Temple and Schur bounds for Mn₃Fe as a cubane

Site 1 is Fe³⁺ (s = 5/2); sites 2, 3, 4 are Mn²⁺ (s = 5/2). H = Σ J Sᵢ·Sⱼ over 6 bonds (model values, cm⁻¹):
J = 5 on 1–3, 1–4
J = 4 on 1–2
J = 1 on 2–3, 2–4, 3–4
Bound E(S), the lowest energy of total spin S, and find the ground state's spin.

Bounds are rounded outwards (lower ones down, upper ones up), and the squared elements w and the terms of Schur's sum are rounded up. Errors and differences come from the printed numbers.

With S(…) summing spins, H is H₀ = S₂·S₄ + S(2,4)·S₃ + 5 S₁·S(2,3,4) plus V = −S₁·S₂. If S(2,4) and S(2,3,4) have spins a and b, H₀ has Kambe's levels ε = −2 b(b+1) + 2.5 S(S+1) − 35. Also −S₁·S₂ ≥ −(5/2)×(5/2) = −6.25.

By Weyl, a sector's nth level is at least its nth ε − 6.25; ρ is this bound for n = 2. Its first Kambe state has ⟨H⟩ = η ≥ E, where each bond of V adds J × projection factors × the dot product of the groups it joins. V's squared elements w to other states follow from 6j symbols, and only nonzero ones are listed. Temple gives E ≥ η − Σw/(ρ − η) if η < ρ. The Schur complement gives E ≥ L if L < ρ and Σ w/(ε − 6.25 − L) ≤ η − L.

S = 5, 21 multiplets: (a, b) = (5, 15/2) at ε = −87.5, (4, 13/2) at −57.5, (5, 13/2) at −57.5, (3, 11/2) at −31.5, …
  η = −87.5 − 1×(1/3)×(−85/4) = −965/12, between −80.4167 and −80.4166, and ρ = −63.75.
  To (4, 13/2) at −57.5: w < 2.381
  To (5, 13/2) at −57.5: w < 0.7937
  Temple: E ≥ −80.4167 − 3.1747/16.6666 ≥ −80.608.
  Schur: L = −80.606 works, as 2.381/16.856 + 0.7937/16.856 ≤ 0.1413 + 0.0471 = 0.1884 ≤ 0.1893.

S = 4, 24 multiplets: (a, b) = (4, 13/2) at ε = −82.5, (5, 13/2) at −82.5, (3, 11/2) at −56.5, (4, 11/2) at −56.5, …
  η = −82.5 − 1×(4/13)×(−75/4) = −1995/26, between −76.7308 and −76.7307. The lowest ε is degenerate, so Weyl's E ≥ −88.75 stands.

S = 3, 24 multiplets: (a, b) = (3, 11/2) at ε = −76.5, (4, 11/2) at −76.5, (5, 11/2) at −76.5, (2, 9/2) at −54.5, …
  η = −76.5 − 1×(3/11)×(−65/4) = −3171/44, between −72.0682 and −72.0681. The lowest ε is degenerate, so Weyl's E ≥ −82.75 stands.

Diagonalization certifies −80.535524 ≤ E(5) ≤ −80.535523. Errors from that upper end, relative to η − E ≈ −80.4166 + 80.535523 = 0.118923, with Schur and Ritz keeping the lowest Kambe states exactly:
  Weyl: ≥ −93.75 (11112%)
  Temple: ≥ −80.608 (61%)
  1 state: ≥ −80.606 (59%), ≤ −80.4166 (100%)
  3 states: ≥ −80.53569 (0.14%), ≤ −80.53462 (0.76%)
  6 states: ≥ −80.535525 (<0.01%), ≤ −80.535519 (<0.01%)
Second-order perturbation theory, −80.4166 − 2.381/30 − 0.7937/30 ≈ −80.522, is too high by 11% of η − E.

For other spins Weyl gives E(2) ≥ −75.75 from (2, 9/2), E(1) ≥ −67.75 from (1, 7/2), E(6) ≥ −63.75 from (5, 15/2), and no less for the rest. That leaves S = 3, 4 and 5 open. With every sector diagonalized, E(5) ≤ −80.535523 and any other spin has E ≥ −77.4418, so 5 is lowest, by at least 3.093723 cm⁻¹.